Weighted clusters for the spin-1 bilinear-biquadratic model on a three-coordinated hexagonal net, J = (0.4, 1, 0.8), b = 0.8

Spins 1 sit on an infinite three-coordinated hexagonal net. Its 3D cell has twelve sites (A1 to A12), and A4(0,0,1) is A4 shifted by (0,0,1) cells. Each cell's 18 bonds form three symmetry classes:
class 1, J₁ = 0.4: A1–A2, A3–A4(0,0,1), A5–A6, A7–A8(0,0,1), A9–A12, A10–A11 (making dimers)
class 2, J₂ = 1: A1–A11(0,−1,−1), A2–A9(1,0,1), A3–A5, A4–A7, A6–A8, A10–A12(1,1,0) (making dimers)
class 3, J₃ = 0.8: A1–A4, A2–A3, A5–A10, A6–A11(0,0,−1), A7–A12, A8–A9 (making dimers)
H = Σ J [Sᵢ·Sⱼ + b (Sᵢ·Sⱼ)²] counts each bond once, with b = 0.8 and ħ = 1. Bound the ground-state energy per site, e.

Bounds are rounded outwards (lower ones down, upper ones up). Unless stated otherwise, gaps and percentages come from the printed numbers.

Let c₁, c₂, c₃ be the means of ⟨S·S⟩ over each class and q₁, q₂, q₃ those of ⟨(S·S)²⟩ over each class. Then e = 0.2 c₁ + 0.5 c₂ + 0.4 c₃ + 0.16 q₁ + 0.4 q₂ + 0.32 q₃. One bond has S·S = −2, −1, 1 at total spin 0, 1, 2, with levels 0.48, −0.08, 0.72 in class 1; 1.2, −0.2, 1.8 in class 2; 0.96, −0.16, 1.44 in class 3. Term by term, e ≥ −(1/2) × 0.08 − (1/2) × 0.2 − (1/2) × 0.16 = −0.2200.

Any state bounds e from above. These repeat a unit along the given cell vectors, perhaps with commuting or disjoint gates on top, so that interval arithmetic can evaluate them on the infinite lattice.
optimized unit | repeated by | e ≤
twelve unentangled spins | (1,0,0) (0,1,0) (0,0,1) | 0.66 + 10⁻⁶
one 10-site, one 8-site and one 6-site cluster | (1,0,0) (0,1,1) (0,0,2) | 0.3082
one 10-site, one 8-site and one 6-site cluster joined by five 3-site gates | (1,0,0) (0,1,1) (0,0,2) | 0.2808

For Anderson's cluster bound, spread one cell's total couplings, 2.4 for c₁, 6 for c₂, 4.8 for c₃, 1.92 for q₁, 4.8 for q₂ and 3.84 for q₃, over the matching terms in a cluster, to make an operator W. Averaged over its symmetry copies, ⟨W⟩ = 12e in the ground state, so e ≥ λ/12 for its lowest eigenvalue λ. The weights can be tuned, and other terms added with weights that cancel over equivalent places, since neither changes that average. These are five of 38 clusters tried with tuned weights, each the best trade-off of bound and simplicity in its size range, except IV, picked as a weaker contrast:
I, A1 with its three neighbours and one further site: A1, A4, A2, A11(0,−1,−1), A7
II, A1 with its three neighbours and two further sites: A1, A4, A2, A11(0,−1,−1), A7, A6(0,−1,0)
III, a class-2 bond with its four neighbours and two further sites: A1, A11(0,−1,−1), A4, A6(0,−1,0), A2, A10(0,−1,−1), A7, A8(0,−1,0)
IV, a class-1 bond with its four neighbours and two further sites: A1, A2, A3, A4, A9(1,0,1), A11(0,−1,−1), A5, A7
V, a class-2 bond with its four neighbours and four further sites: A1, A11(0,−1,−1), A4, A6(0,−1,0), A2, A10(0,−1,−1), A3(0,0,−1), A5(0,−1,0), A7, A8(0,−1,0)

The table has certified lower bounds on e, with the number of free weights in brackets. The gap is from a row's best bound to the best trial state's energy, relative to 0.8925, that state's depth below the infinite-temperature energy 88/75.
cluster | sites | bonds by class | equal weights | tuned weights | added pair terms | added four-site terms | gap | seconds
I | 5 | 1+2+1 | 0.1197 | 0.1209 (2) | 0.1210 (4) | none free | 18% | <0.1
II | 6 | 1+2+2 | 0.0863 | 0.1378 (4) | 0.1436 (8) | none free | 15% | 0.1
III | 8 | 2+3+2 | 0.1046 | 0.1697 (2) | 0.1708 (4) | none free | 12% | 0.5
IV | 8 | 1+4+2 | 0.1404 | 0.1447 (2) | 0.1588 (4) | none free | 14% | 0.5
V | 10 | 4+3+2 | 0.1474 | 0.1805 (4) | 0.1859 (12) | not run | 11% | 23
On V, tuned weights close 25% of the gap from 0.1474 and added pair terms 4.0%.

Number the sites of V from 1 to 10. Each row's terms share its weight evenly.
for | terms | equal weight | mean in a ground state of that W | tuned weight
c₁ | 1–5, 2–6 | 1.2 | −0.503 | 1.8
c₁ | 3–7, 4–8 | 1.2 | −0.388 | 0.6
c₂ | 1–2 | 2 | −0.671 | 3.9
c₂ | 3–9, 4–10 | 4 | −0.980 | 2.1
c₃ | 1–3, 2–4 | 4.8 | −0.828 | 4.8
q₁ | 1–5, 2–6 | 0.96 | 1.283 | 1.62
q₁ | 3–7, 4–8 | 0.96 | 1.263 | 0.3
q₂ | 1–2 | 1.6 | 1.234 | 3.3
q₂ | 3–9, 4–10 | 3.2 | 1.027 | 1.5
q₃ | 1–3, 2–4 | 3.84 | 1.138 | 3.84
Equal weights let c₂ be −0.980 on 3–9 but −0.671 on the equivalent 1–2. Tuning gives these two terms the weights 1.1 and 3.9, and both means become −0.893 in a mixture of the tuned W's lowest states. For total Sᶻ = 0, 1, 2, 3, 4, W's lowest levels are 2.1670, 2.1670, 2.1985, 2.2185, 2.3044, and no other sector goes below the least of them. With these rounded weights, interval Cholesky factorization proves W ≥ 2.1669, so e ≥ 0.1805.

That optimum still tells apart operators that the lattice makes equivalent. Added terms equalize the sets (a), (b) and (c) in turn, each the best of up to four tried, using three of the eight further free weights.
set | added terms | mean just before its turn | weight
(a) | S·S on 1–6, 2–5 | −0.157 | 0.15
(a) | S·S on 7–9, 8–10 | −0.660 | −0.15
(b) | (S·S)² on 1–6, 2–5 | 1.332 | 0.12
(b) | (S·S)² on 7–9, 8–10 | 1.139 | −0.12
(c) | S·S on 1–7, 2–8 | 0.191 | −0.12
(c) | S·S on 3–5, 4–6 | 0.281 | 0.12
The ten earlier weights are now 1.55, 0.85, 3.82, 2.18, 4.8, 1.18, 0.74, 3.06, 1.74, 3.84. With this rounding, W ≥ 2.2229, so e ≥ 0.1852, a gain of 0.0047. With unrounded weights, the three steps bring 62%, 27% and 10% of the gain (99% in all, owing to rounding). The table's 0.1859 comes from a separate certificate, with all twelve free weights tuned to seven decimals.

The best lower bound is the table's entry for V with added pair terms, whose certificate isn't printed. So 0.1859 ≤ e ≤ 0.2808, which is 0.3792 to 0.4741 below the unentangled state's 0.66. Diagonalizing 12 sites with periods (1,0,0) (0,1,0) (0,0,1) gives an uncertified 0.2061.
uncertified mean | optimum of cluster V | best trial state | difference × coefficient in e
c₁ | −0.4285 | −0.1548 | 0.0547
c₂ | −0.8954 | −0.9073 | −0.0060
c₃ | −0.7819 | −0.7826 | −0.0003
q₁ | 1.3058 | 1.3779 | 0.0115
q₂ | 1.1137 | 1.1495 | 0.0143
q₃ | 1.1803 | 1.2442 | 0.0204
The last column adds up to 0.0946, which differs from cluster V's gap of 0.0949 owing to rounding.

Retuning cluster III, without added terms, at other values of b gives these bounds, beside some of its uncertified means:
b | e ≥ | q₁ | q₂ | q₃
0.2 | −0.9502 | 2.07 | 2.39 | 2.25
0.4 | −0.4707 | 1.94 | 2.02 | 2.03
0.6 | −0.1101 | 1.54 | 1.36 | 1.36
1 | 0.4187 | 1.19 | 1.06 | 1.09
1.2 | 0.6556 | 1.14 | 1.04 | 1.06
1.6 | 1.1151 | 1.07 | 1.02 | 1.03
Used as a trial state at another b, the original ground state has energy e + (0.2 q₁ + 0.5 q₂ + 0.4 q₃)(b − 0.8), which can't be below that row's bound. Since e ≤ 0.2808, b = 0.4 gives 0.2 q₁ + 0.5 q₂ + 0.4 q₃ ≤ (−0.4707 − 0.2808)/(−0.4) ≤ 1.879.